³⁶Ar in the d5/2–s1/2–d3/2 shell model with a Gaussian force, spin 2

³⁶Ar is modelled as ten protons and ten neutrons outside an inert ¹⁶O core, in the finite basis of the orbits 0d5/2, 1s1/2 and 0d3/2 at ε = 0, 0.9 and 5.1 MeV. They interact only through the force v exp(−r₁₂²/(0.8 b)²), for oscillator orbitals of length b, with v = −48, −32, 16 and 80 MeV in triplet-even, singlet-even, triplet-odd and singlet-odd states. Bound E, the lowest of the 143 levels with spin I = 2.

Bounds are rounded outwards (lower ones down, upper ones up). Gaps come from the printed numbers, and each set of other percentages is rounded to sum to 100%, counting any unlisted rest.

Diagonal elements of the interaction V, in MeV:
d5/2–d5/2, J = 0…5: −1.64, 0.02, −0.29, −0.71, −0.10, −2.24
d5/2–s1/2, J = 2, 3: 0.20, −2.08 (T = 0) and −0.70, 0.34 (T = 1)
d5/2–d3/2, J = 1…4: −3.26, −1.78, −0.41, −2.24 (T = 0) and 0.58, 0.07, 0.25, −1.15 (T = 1)
s1/2–s1/2, J = 0, 1: −1.65, −2.47
s1/2–d3/2, J = 1, 2: −2.08, −0.56 (T = 0) and 0.34, −0.35 (T = 1)
d3/2–d3/2, J = 0…3: −0.90, −0.33, −0.14, −1.68
Between J = 0 pairs in d5/2, s1/2, d3/2, V ≈ [−1.64, −0.61, −1.81; −0.61, −1.65, −0.49; −1.81, −0.49, −0.90].

Average over all determinants of protons (d5/2)⁶ (s1/2)² (d3/2)², neutrons (d5/2)⁶ (s1/2)² (d3/2)². Pair counts times means of the unrounded V, isospin 0 then 1, are 21·(−1.4052) + 45·(−0.2681) for d5/2–d5/2, 12·(−1.1313) + 36·(−0.0886) for d5/2–s1/2, 12·(−1.7356) + 36·(−0.2715) for d5/2–d3/2, 3·(−2.4696) + 3·(−1.6464) for s1/2–s1/2, 4·(−1.1313) + 12·(−0.0886) for s1/2–d3/2 and 2.5·(−1.2730) + 3.5·(−0.2658) for d3/2–d3/2. With Σε = 24, this centroid, taken without regard to spin, is −86.99.

H is the sum over 190 pairs of V + (ε₁ + ε₂)/19, whose lowest eigenvalues, with their (J, T), are at least −4.988 (1, 0), −3.273 (0, 1), −3.022 (3, 0) and −2.861 (2, 0). So E ≥ 190·(−4.988) ≥ −947.72.

Minimizing ⟨H⟩ over two-body density matrices that obey necessary conditions gives a lower bound. Coupled to good angular momentum, the matrix has 63 entries, with ⟨I²⟩ = 6 (which fixes the spin only on average). D, Q and G require ⟨O†O⟩ ≥ 0 for O = aa, a†a† and a†a, and T1 and T2 require ⟨O†O + OO†⟩ ≥ 0 for a†a†a† and a†a†a, in blocks labelled by the rank and isospin of O. Where a row's optimum clearly violates a block not yet imposed, one is named.
conditions | blocks, largest size | E ≥ | gap | violated eigenvalue | time
D | 10, 5 | −754.07 | 16619% | G(0, 1): −23 | 30 ms
DQ | 20, 5 | −98.28 | 183% | G(0, 1): −0.56 | 60 ms
DG | 22, 8 | −95.64 | 117% | Q(0, 1): −0.20 | 90 ms
DQG | 32, 8 | −92.66 | 42% | T2(1/2, 3/2): −0.077 | 90 ms
+T1 | 45, 22 | −92.66 | 42% | T2(1/2, 3/2): −0.077 | 0.2 s
+T2 | 60, 66 | −92.12 | 29% | – | 1 s
From above, diagonalization (497 states, 0.2 s) gives −90.98. So −92.12 ≤ E ≤ −90.98 MeV, with the lower bound from the +T2 row, whose own certificate isn't printed. Gaps to that upper bound are shares of 3.99 MeV, the trial state's gain below the centroid.

In the trial state, the DQG certificate's squares make up its gap of 1.68 MeV (G 66%, Q 34%). Of its 12 G blocks, these matter most. Listed, from unrounded values, are the lowest eigenvalue at the DQ optimum, the MeV lost if the block is dropped, its squares' value in the trial state, and the main transitions in its leading square.
block | eigenvalue | loss | value | transitions
(0, 1) | −0.56 | 1.7 | 0.002 | 54% d5/2→d5/2, 30% d3/2→d3/2, 16% s1/2→s1/2
(1, 1) | −0.08 | 0.30 | 0.17 | 56% d3/2→d5/2, 17% d5/2→d5/2, 13% s1/2→s1/2
(3, 0) | −0.09 | 0.19 | 0.50 | 47% d5/2→d5/2, 46% d3/2→d5/2, 5% d3/2→d3/2
(2, 0) | −0.12 | 0.17 | 0.39 | 46% d3/2→s1/2, 28% s1/2→d5/2, 12% d3/2→d5/2
(1, 0) | −0.04 | 0.034 | 0.04 | 59% d3/2→d5/2, 24% d5/2→d5/2, 9% s1/2→s1/2

The orbits' occupations (uncertified), and the number of pairs in the fullest J = 0 isotriplet:
optimum | d5/2 | s1/2 | d3/2 | pairs
DQ | 11.13 | 3.70 | 5.17 | 2.56
DQG | 11.35 | 3.78 | 4.87 | 3.07
+T1 | 11.35 | 3.78 | 4.87 | 3.07
+T2 | 11.27 | 3.80 | 4.93 | 3.09
diagonalization | 11.43 | 3.71 | 4.86 | 2.91

With ⟨H⟩ ≤ −90.97 (just above the upper bound) added, the last rung proves that the lowest state has, on average, 10.41 to 11.89 nucleons in d5/2, 3.08 to 4.00 in s1/2 and 4.18 to 5.94 in d3/2. So d5/2 holds at least 0.11 fewer than the 12 of simple filling.